Smearing bounds for a quantum plasma of three species

Point charges Z fill space on a rigid background of charge density −3/(4πr_s³), with Coulomb forces, in Hartree units. We bound the ground-state energy per particle, ε, at r_s = 0.02, 0.3, 1.5 and 10.

Species | Fixed share | Z | Mass | Statistics
A | 0.4 | 1 | 1 | Fermi, one flavour
B | 0.2 | 2 | 5 | Bose
C | 0.4 | 4 | 8 | Fermi, two flavours

Bounds are rounded outwards (lower ones down, upper ones up), and each species' trial energy is rounded up. Gaps come from the printed numbers.

Following Lieb and Narnhofer, smear each charge over a radius R, with a share Q(y) of it within yR. By Newton's theorem that lowers the repulsion, and with the self-energies Z²α/R added the electrostatic energy is positive. Here α = (1 + ∫₀¹Q²/y² dy)/2. The background costs ZβR²/(2r_s³) more, with β = ∫₀¹y² dQ. The best R = r_s∛(Zα/β) bounds the potential energy by −cZ^(5/3)/r_s, where c = (3/2)∛(α²β).

(a) The density ∝ (1 + 3y)(1 − y⁶)/y² has Q = (56/111)y + (28/37)y² − (8/111)y⁷ − (7/37)y⁸, so Q²/y² = 3136/12321 + (3136/4107)y + (784/1369)y² − (896/12321)y⁶ − (1232/4107)y⁷ − (392/1369)y⁸ + (64/12321)y¹² + (112/4107)y¹³ + (49/1369)y¹⁴. Then 2α = 1 + 3136/12321 + 1568/4107 + 784/4107 − 128/12321 − 154/4107 − 392/12321 + 64/160173 + 8/4107 + 49/20535 = 1403306/800865, and β = 56/333 + 14/37 − 56/999 − 28/185 = 1694/4995. So ∛(α/β) = 1.372 and c ≤ 0.9578.

(b) The density ∝ (1 + y²)(1 − y²)/y has Q = (3/2)y² − (1/2)y⁶, so Q²/y² = (9/4)y² − (3/2)y⁶ + (1/4)y¹⁰. Then 2α = 1 + 3/4 − 3/14 + 1/44 = 120/77, and β = 3/4 − 3/8 = 3/8. So ∛(α/β) = 1.276 and c ≤ 0.9160.

(c) The density ∝ y³(1 + 3y²)(1 − y) has Q = (28/11)y⁶ − (24/11)y⁷ + (63/11)y⁸ − (56/11)y⁹, so Q²/y² = (784/121)y¹⁰ − (1344/121)y¹¹ + (4104/121)y¹² − (560/11)y¹³ + (6657/121)y¹⁴ − (7056/121)y¹⁵ + (3136/121)y¹⁶. Then 2α = 1 + 784/1331 − 112/121 + 4104/1573 − 40/11 + 2219/605 − 441/121 + 3136/2057 = 1741029/1470755, and β = 21/11 − 56/33 + 252/55 − 504/121 = 1141/1815. So ∛(α/β) = 0.9801 and c ≤ 0.9059.

The uniform ball has α = β = 3/5 and c = 9/10, the best of these. Here ⟨Z^(5/3)⟩ = 0.4 + 0.2 × 3.1748 + 0.4 × 10.079 = 5.0666, which one radius for all would raise to ∛(⟨Z²⟩²⟨Z⟩) = ∛(7.6² × 2.4) = 5.1754. Ideal Fermi seas bound the kinetic energy by (0.4 × 0.53120 + 0.4 × 0.041830)/r_s² = 0.22921/r_s². From above, fermions take the best of a Fermi sea, a polarized one and a polarized determinant of Gaussians on a bcc lattice while bosons take a Bogoliubov state or a bcc crystal of Gaussians. The species are either mixed but independent, or apart in neutral domains, and the table has each one's energy per particle.

r_s | 0.02 | 0.3 | 1.5 | 10
ε ≥, uniform balls of one radius | 340.1 | −12.98 | −3.004 | −0.4635
ε ≥, (a) | 330.3 | −13.63 | −3.134 | −0.4830
ε ≥, (b) | 340.9 | −12.93 | −2.993 | −0.4619
ε ≥, (c) | 343.5 | −12.76 | −2.959 | −0.4567
ε ≥, uniform balls with R ∝ ∛Z | 345.0 | −12.66 | −2.939 | −0.4538
A mixed | 1312.2 (sea) | 4.85 (sea) | 0.025 (sea) | −0.0299 (crystal)
B mixed | −25.4 (Bogoliubov) | −2.86 (crystal) | −0.832 (crystal) | −0.1442 (crystal)
C mixed | −97.1 (sea) | −21.02 (crystal) | −4.787 (crystal) | −0.7614 (crystal)
ε ≤, mixed | 481.0 | −7.04 | −2.071 | −0.3453
A apart | 4356.2 (sea) | 17.57 (sea) | 0.395 (sea) | −0.0425 (crystal)
B apart | −42.7 (Bogoliubov) | −3.82 (crystal) | −1.378 (crystal) | −0.2544 (crystal)
C apart | −93.8 (sea) | −23.64 (crystal) | −5.440 (crystal) | −0.8694 (crystal)
ε ≤, apart | 1696.5 | −3.19 | −2.293 | −0.4156
best gap/(0.9⟨Z^(5/3)⟩/r_s) | 60% | 37% | 21% | 8.4%

With each species in its own neutral domain, the kinetic bound becomes 0.72352/r_s², so ε ≥ 1580.8 at r_s = 0.02. That exceeds the upper bound, so there they don't separate in that way.